Thermal correlation of the spin-½ XXZ model on the square–octagon lattice at T = 30

The infinite square–octagon lattice has sites A, B, C and D in each cell (x,y). The bonds are A–B, A–C, A–D(0,−1), B–C(−1,0), B–D, C–D and their translates, where a bare letter means cell 0. Each site has Pauli matrices X, Y, Z, and H is the sum of XᵢXⱼ + YᵢYⱼ + 4 ZᵢZⱼ over bonds. Bound ⟨Z₁Z₂⟩, where spin 1 is on A and spin 2 is on B, in any equilibrium state at temperature T = 30 that has all of H's symmetries.

Bounds are rounded outwards (lower ones down, upper ones up), unless marked "about". Gaps come from the printed numbers.

In equilibrium no local operator a can lower the free energy, which gives the energy–entropy balance ⟨a†[H,a]⟩/T ≥ ⟨a†a⟩ ln(⟨a†a⟩/⟨aa†⟩). The right side is convex, and so at least its tangent (1 + t)⟨a†a⟩ − c⟨aa†⟩ whenever c ≥ eᵗ.

Number the nearby sites 3 = C, 4 = D(0,−1), 5 = C(−1,0), 6 = D. Then [H, X₁] = −2iZ₁Y₂ + 8iY₁Z₂ − 2iZ₁Y₃ + 8iY₁Z₃ − 2iZ₁Y₄ + 8iY₁Z₄ and [H, Z₁] = −2iY₁X₂ + 2iX₁Y₂ − 2iY₁X₃ + 2iX₁Y₃ − 2iY₁X₄ + 2iX₁Y₄, and so on. Symmetry, with complex conjugation, reduces the averages needed below to m₁ = ⟨Z₁Z₂⟩, m₂ = ⟨X₁X₂⟩, m₃ = ⟨X₁X₄⟩, m₄ = ⟨Z₁Z₄⟩, m₅ = ⟨X₂X₄⟩, m₆ = ⟨X₂X₃⟩, m₇ = ⟨Z₂Z₄⟩ and m₈ = ⟨Z₂Z₃⟩. Each inequality is scaled to whole numbers.

For a lower bound:
a = X₂ + X₁ + iY₁Z₂ + iZ₁Y₂ has ⟨a†a⟩ = 4 − 4m₁ + 8m₂, ⟨aa†⟩ = 4 + 4m₁ and ⟨a†[H,a]⟩ = 24 − 56m₁ + 32m₂ − 16m₃ − 32m₄ − 16m₅ − 16m₆ + 32m₇ + 32m₈, and with t = 1, c = 11/4 gives 57 + 257m₁ − 224m₂ − 8m₃ − 16m₄ − 8m₅ − 8m₆ + 16m₇ + 16m₈ ≥ 0.
a = X₂ − X₁ − iY₁Z₂ + iZ₁Y₂ has ⟨a†a⟩ = 4 − 4m₁ − 8m₂, ⟨aa†⟩ = 4 + 4m₁ and ⟨a†[H,a]⟩ = 40 − 72m₁ − 96m₂ − 16m₃ − 32m₄ + 16m₅ + 16m₆ + 32m₇ + 32m₈, and with t = 1, c = 11/4 gives 65 + 249m₁ + 192m₂ − 8m₃ − 16m₄ + 8m₅ + 8m₆ + 16m₇ + 16m₈ ≥ 0.
The positive operator (1 − Z₂Z₄)(1 + Z₁Z₄) gives 1 − m₁ + m₄ − m₇ ≥ 0.
Added with weights 6, 7, 194, these make 991 + 3091m₁ − 104m₃ − 14m₄ + 8m₅ + 8m₆ + 14m₇ + 208m₈ ≥ 0. As no m exceeds 1 in size, m₁ ≥ −1347/3091, about −0.436.

For an upper bound:
a = X₂ − iZ₁Y₂ has ⟨a†a⟩ = 2 + 2m₁, ⟨aa†⟩ = 2 − 2m₁ and ⟨a†[H,a]⟩ = −16 − 32m₁ − 8m₂ − 8m₃ − 16m₄ − 16m₇ − 16m₈, and with t = 1/4, c = 9/7 gives −97 − 1289m₁ − 56m₂ − 56m₃ − 112m₄ − 112m₇ − 112m₈ ≥ 0.
a = X₂ + X₁ − iY₁Z₂ − iZ₁Y₂ has ⟨a†a⟩ = 4 + 4m₁, ⟨aa†⟩ = 4 − 4m₁ + 8m₂ and ⟨a†[H,a]⟩ = −24 − 56m₁ − 16m₂ − 16m₃ − 32m₄ − 32m₇ − 32m₈, and with t = 1/4, c = 9/7 gives −69 − 1261m₁ + 1024m₂ − 56m₃ − 112m₄ − 112m₇ − 112m₈ ≥ 0.
The positive operator (1 + Z₂Z₃)(1 − Z₁Z₃) gives 1 − 2m₁ + m₈ ≥ 0.
The positive operator (1 + Z₂Z₄)(1 + Z₁Z₄) gives 1 + m₁ + m₄ + m₇ ≥ 0.
Added with weights 14, 1, 1675, 1675, these make 1923 − 20982m₁ + 240m₂ − 840m₃ − 5m₄ − 5m₇ − 5m₈ ≥ 0. As no m exceeds 1 in size, m₁ ≤ 503/3497, about 0.144.

Imposing this for every a on k connected sites, at 12 equally spaced t up to ±0.55, with stationarity and positive density matrices on k + 1 sites, is a semidefinite program. Gaps are relative to the size of a 14-site cluster's uncertified −0.14.
k | shapes of k sites | unknown averages | m₁ ≥ | m₁ ≤ | gap | time
1 | 1 | 4 | −1.000 | 0.669 | 1192% | 0.1 s
2 | 2 | 8 | −0.245 | −0.060 | 132% | 0.2 s
3 | 2 | 68 | −0.183 | −0.100 | 59% | 1 s

At k = 3, the range is [−1.000, 1.000] without the balance inequalities, [−0.457, −0.099] with only the negative t, [−0.183, −0.087] with only the positive t, and [−0.191, −0.098] with four t up to ±0.45. Leaving out stationarity changes neither end by as much as 0.001. At other temperatures, with the t spaced to suit, it is [−0.036, −0.031] at T = 120, [−0.077, −0.058] at T = 60, [−0.504, −0.135] at T = 15 and [−0.987, −0.106] at T = 15/2.